The curvature of the energy in N for hard-core bosons on a trigonal bipyramid

The bonds ⟨ij⟩ are 1–2, 1–3, 1–4, 1–5, 2–3, 2–4, 2–5, 3–4, 3–5. N bosons, at most one to a site, have H = Σ [V nᵢnⱼ − t(bᵢ†bⱼ + bⱼ†bᵢ)]. With E(N) the lowest eigenvalue, is G = E(N + 1) + E(N − 1) − 2E(N) positive?
  (a) N = 2; t = 2 on 1–2, 1–3, 2–3 and 1 elsewhere; V = 2 on 1–2, 1–3, 2–3 and 3 elsewhere
  (b) N = 2; t = 1 on 1–2, 1–3, 2–3 and 2 elsewhere; V = 1 on 1–2, 1–3, 2–3 and 6 elsewhere
  (c) N = 2; t = 1; V = 2

Bounds are rounded outwards (lower ones down, upper ones up). Percentages come from the rounded numbers as printed.

(a) Take N = 1. No off-diagonal element is positive, so by Perron–Frobenius some ground state is nonnegative and has every symmetry. Up to the site permutations (1 2 3), (1 2) and (4 5), the amplitudes (with their weights) are ψ₁ on 10000 (3), ψ₂ on 00010 (2). The weight w counts the configurations that share an amplitude. H is symmetric for the squared norm Σ wψ², and ⟨H⟩ = Σ wψ(Hψ)/Σ wψ². On the amplitudes, H acts as
  (Hψ)₁ = −4ψ₁ − 2ψ₂
  (Hψ)₂ = −3ψ₁
For any positive ψ, the lowest level is a weighted average of the entry-by-entry ratios Hψ/ψ, as the overlap of ψ with that nonnegative ground state shows. So the least ratio is a lower bound (Barta), while ⟨H⟩ is an upper bound. ψ = (12, 7) gives Hψ = (−62, −36), with ratios of about −5.17, −5.14. The least gives E(1) ≥ −31/6 ≥ −5.1667, and ⟨H⟩ = (−2232 − 504)/(432 + 98) = −1368/265 ≤ −5.1622.

Take N = 2. The amplitudes (with their weights) are ψ₁ on 11000 (3), ψ₂ on 10010 (6), ψ₃ on 00011 (1). Now
  (Hψ)₁ = −2ψ₁ − 4ψ₂
  (Hψ)₂ = −2ψ₁ − ψ₂ − ψ₃
  (Hψ)₃ = −6ψ₂
ψ = (19, 14, 17) gives Hψ = (−94, −69, −84), with ratios of about −4.95, −4.93, −4.94. The least gives E(2) ≥ −94/19 ≥ −4.9474, and ⟨H⟩ = (−5358 − 5796 − 1428)/(1083 + 1176 + 289) = −6291/1274 ≤ −4.9379.

Take N = 3. The amplitudes (with their weights) are ψ₁ on 11100 (1), ψ₂ on 11010 (6), ψ₃ on 10011 (3). Now
  (Hψ)₁ = 6ψ₁ − 6ψ₂
  (Hψ)₂ = −ψ₁ + 4ψ₂ − 2ψ₃
  (Hψ)₃ = −4ψ₂ + 2ψ₃
ψ = (19, 20, 34) gives Hψ = (−6, −7, −12), with ratios of about −0.32, −0.35, −0.35. The least gives E(3) ≥ −6/17 ≥ −0.3530, and ⟨H⟩ = (−114 − 840 − 1224)/(361 + 2400 + 3468) = −2178/6229 ≤ −0.3496.

Hence G ≥ −0.353 − 5.1667 − 2·(−4.9379) = 4.3561 and G ≤ −0.3496 − 5.1622 − 2·(−4.9474) = 4.383, a range of 0.62% of the uncertified numerical value 4.364. So G > 0, and at any chemical potential μ strictly between 0.2288 and 4.5849, E − μN is lower at N = 2 than at 1 or 3.

(b) Take N = 1. Up to the site permutations (1 2 3), (1 2) and (4 5), the amplitudes (with their weights) are ψ₁ on 10000 (3), ψ₂ on 00010 (2). Now
  (Hψ)₁ = −2ψ₁ − 4ψ₂
  (Hψ)₂ = −6ψ₁
ψ = (1, 1) gives Hψ = (−6, −6), and the ratios are all equal, so E(1) = −6.

Take N = 2. The amplitudes (with their weights) are ψ₁ on 11000 (3), ψ₂ on 10010 (6), ψ₃ on 00011 (1). Now
  (Hψ)₁ = −ψ₁ − 8ψ₂
  (Hψ)₂ = −4ψ₁ + 4ψ₂ − 2ψ₃
  (Hψ)₃ = −12ψ₂
ψ = (31, 20, 39) gives Hψ = (−191, −122, −240), with ratios of about −6.16, −6.1, −6.15. The least gives E(2) ≥ −191/31 ≥ −6.1613, and ⟨H⟩ = (−17763 − 14640 − 9360)/(2883 + 2400 + 1521) ≤ −6.1380.

Take N = 3. The amplitudes (with their weights) are ψ₁ on 11100 (1), ψ₂ on 11010 (6), ψ₃ on 10011 (3). Now
  (Hψ)₁ = 3ψ₁ − 12ψ₂
  (Hψ)₂ = −2ψ₁ + 11ψ₂ − 4ψ₃
  (Hψ)₃ = −8ψ₂ + 10ψ₃
ψ = (39, 10, 8) gives Hψ = (−3, 0, 0), with ratios of about −0.08, 0, 0. The least gives E(3) ≥ −1/13 ≥ −0.0770, and ⟨H⟩ = (−117)/(1521 + 600 + 192) = −13/257 ≤ −0.0505.

Hence G ≥ −0.077 − 6 − 2·(−6.138) = 6.199 and G ≤ −0.0505 − 6 − 2·(−6.1613) = 6.2721, a range of 1.2% of the numerical value 6.225. So G > 0, and at any chemical potential μ strictly between −0.138 and 6.061, E − μN is lower at N = 2 than at 1 or 3.

(c) Take N = 1. Up to the site permutations (1 2 3), (1 2) and (4 5), the amplitudes (with their weights) are ψ₁ on 10000 (3), ψ₂ on 00010 (2). Now
  (Hψ)₁ = −2ψ₁ − 2ψ₂
  (Hψ)₂ = −3ψ₁
ψ = (17, 14) gives Hψ = (−62, −51), with ratios of about −3.65, −3.64. The least gives E(1) ≥ −62/17 ≥ −3.6471, and ⟨H⟩ = (−3162 − 1428)/(867 + 392) = −4590/1259 ≤ −3.6457.

Take N = 2. The amplitudes (with their weights) are ψ₁ on 11000 (3), ψ₂ on 10010 (6), ψ₃ on 00011 (1). Now
  (Hψ)₁ = −4ψ₂
  (Hψ)₂ = −2ψ₁ − ψ₃
  (Hψ)₃ = −6ψ₂
ψ = (16, 15, 24) gives Hψ = (−60, −56, −90), with ratios of about −3.75, −3.73, −3.75. The least gives E(2) ≥ −15/4 = −3.75, and ⟨H⟩ = (−2880 − 5040 − 2160)/(768 + 1350 + 576) = −1680/449 ≤ −3.7416.

Take N = 3. The amplitudes (with their weights) are ψ₁ on 11100 (1), ψ₂ on 11010 (6), ψ₃ on 10011 (3). Now
  (Hψ)₁ = 6ψ₁ − 6ψ₂
  (Hψ)₂ = −ψ₁ + 4ψ₂ − 2ψ₃
  (Hψ)₃ = −4ψ₂ + 2ψ₃
ψ = (19, 20, 34) gives Hψ = (−6, −7, −12), with ratios of about −0.32, −0.35, −0.35. The least gives E(3) ≥ −6/17 ≥ −0.3530, and ⟨H⟩ = (−114 − 840 − 1224)/(361 + 2400 + 3468) = −2178/6229 ≤ −0.3496.

Hence G ≥ −0.353 − 3.6471 − 2·(−3.7416) = 3.4831 and G ≤ −0.3496 − 3.6457 − 2·(−3.75) = 3.5047, a range of 0.62% of the numerical value 3.488. So G > 0, and at any chemical potential μ strictly between −0.0945 and 3.3886, E − μN is lower at N = 2 than at 1 or 3.